Frustrating spins 5/2 and 7/2 on a tetrahedron

Site 1 has spin s = 5/2; sites 2, 3, 4 have spin s = 7/2. H = Σ J Sᵢ·Sⱼ over 6 bonds:
J = 4 on 2–4, 3–4
J = 3 on 1–4
J = x on 1–2, 1–3, 2–3
As x rises from 0, bound the first point x* at which the ground state's total spin changes.

Bounds are rounded outwards (lower ones down, upper ones up), and the intercepts and slopes of the states' lines are rounded up. Percentages come from the printed bounds.

Write H = A + xB. For x ≤ 0, Lieb–Mattis applies to the sublattices {1,2,3} and {4}, of spins 5/2 + 2×7/2 = 19/2 and 7/2, so S = 6. Let E be the lowest energy with S = 6, and F that of the other 13 sectors. Certified diagonalization (<0.1 s) gives, at x = 0:
S | multiplets | energy ≥ | slope ⟨B⟩ ≤
2 | 27 | −94.916 | −2.326
3 | 33 | −104.941 | 4.151
4 | 36 | −115.477 | 11.658
5 | 36 | −126.351 | 20.181
6 | 33 | −137.463 | 29.713
7 | 27 | −111.429 | 29.679
8 | 21 | −81.634 | 29.653
9 | 15 | −48.066 | 29.637
The 6 sectors left out have energy ≥ −85.751.

Split B into solvable pieces, with S(…) summing spins:
  0.5 S(1,2,3)² ≥ 0.5×(1/2)×(3/2) = 0.375
Subtract the squares' s(s+1) terms, 0.5×8.75 + 1×15.75 = 20.125. So B ≥ 0.375 − 20.125 = −19.75. By Weyl, F ≥ −126.351 − 19.75x while E's state at x = 0 gives E ≤ −137.462 + 29.713x, so x* ≥ 11.111/49.463 ≥ 0.224.

E and F are concave, so they lie above their chords and below their states' lines ⟨A⟩ + x⟨B⟩. The spin holds while one of E's lines is under F's chords, and has changed once one of F's lines is under E's chords. A coarse scan first finds the spin changed at x = 1.5, so start there.
x = 1.5: E ≥ −92.936 with line −137.39 + 29.637x, and F ≥ −98.826 (S = 3) with line −104.746 + 3.948x.
  −137.39 + 29.637x minus F's chord is −11.039 at 0 and 5.8915 at 1.5, so x* ≥ 1.5×11.039/16.9305 ≥ 0.97.
  S = 5's line from x = 0, −126.35 + 20.181x, minus E's chord is 11.113 at 0 and −3.1425 at 1.5, so x* ≤ 1.5×11.113/14.2555 ≤ 1.17.
x = 1.1: E ≥ −104.798 with line −137.435 + 29.671x, and F ≥ −104.187 (S = 5) with line −126.3 + 20.104x.
  [0, 1.1] is safe: at worst, at 1.1, −104.796 < −104.187.
  −137.435 + 29.671x minus F's chord is −0.6099 at 1.1 and 5.8975 at 1.5, so x* ≥ 1.1 + 0.4×0.6099/6.5074 ≥ 1.137.
  −126.3 + 20.104x minus E's chord is 0.6124 at 1.1 and −3.208 at 1.5, so x* ≤ 1.1 + 0.4×0.6124/3.8204 ≤ 1.165.
x = 1.18: E ≥ −102.424 with line −137.4292 + 29.6656x, and F ≥ −102.5785 (S = 5) with line −126.2885 + 20.0934x.
  −137.4292 + 29.6656x minus F's chord is −0.61004 at 1.1 and 0.154708 at 1.18, so x* ≥ 1.1 + 0.08×0.61004/0.764748 ≥ 1.1638.
  −126.2885 + 20.0934x minus E's chord is 0.61224 at 1.1 and −0.154288 at 1.18, so x* ≤ 1.1 + 0.08×0.61224/0.766528 ≤ 1.1639.

So 1.1638 ≤ x* ≤ 1.1639. The width is 0.0086% of the lower end, and Weyl's bound reached 19% of that end. To first order in x, S = 5 would cross at (−126.351 + 137.463)/(29.713 − 20.181) ≈ 1.17. Classical spins start to cant near 1.18. Further diagonalization finds a ground state with S = 5 at x = 1.17; S = 3 at x = 1.5; S = 1 at x = 3; S = 0 at x = 4.5; S = 1 at x = 6; S = 2 at x = 9; S = 3 at x = 15 and 30.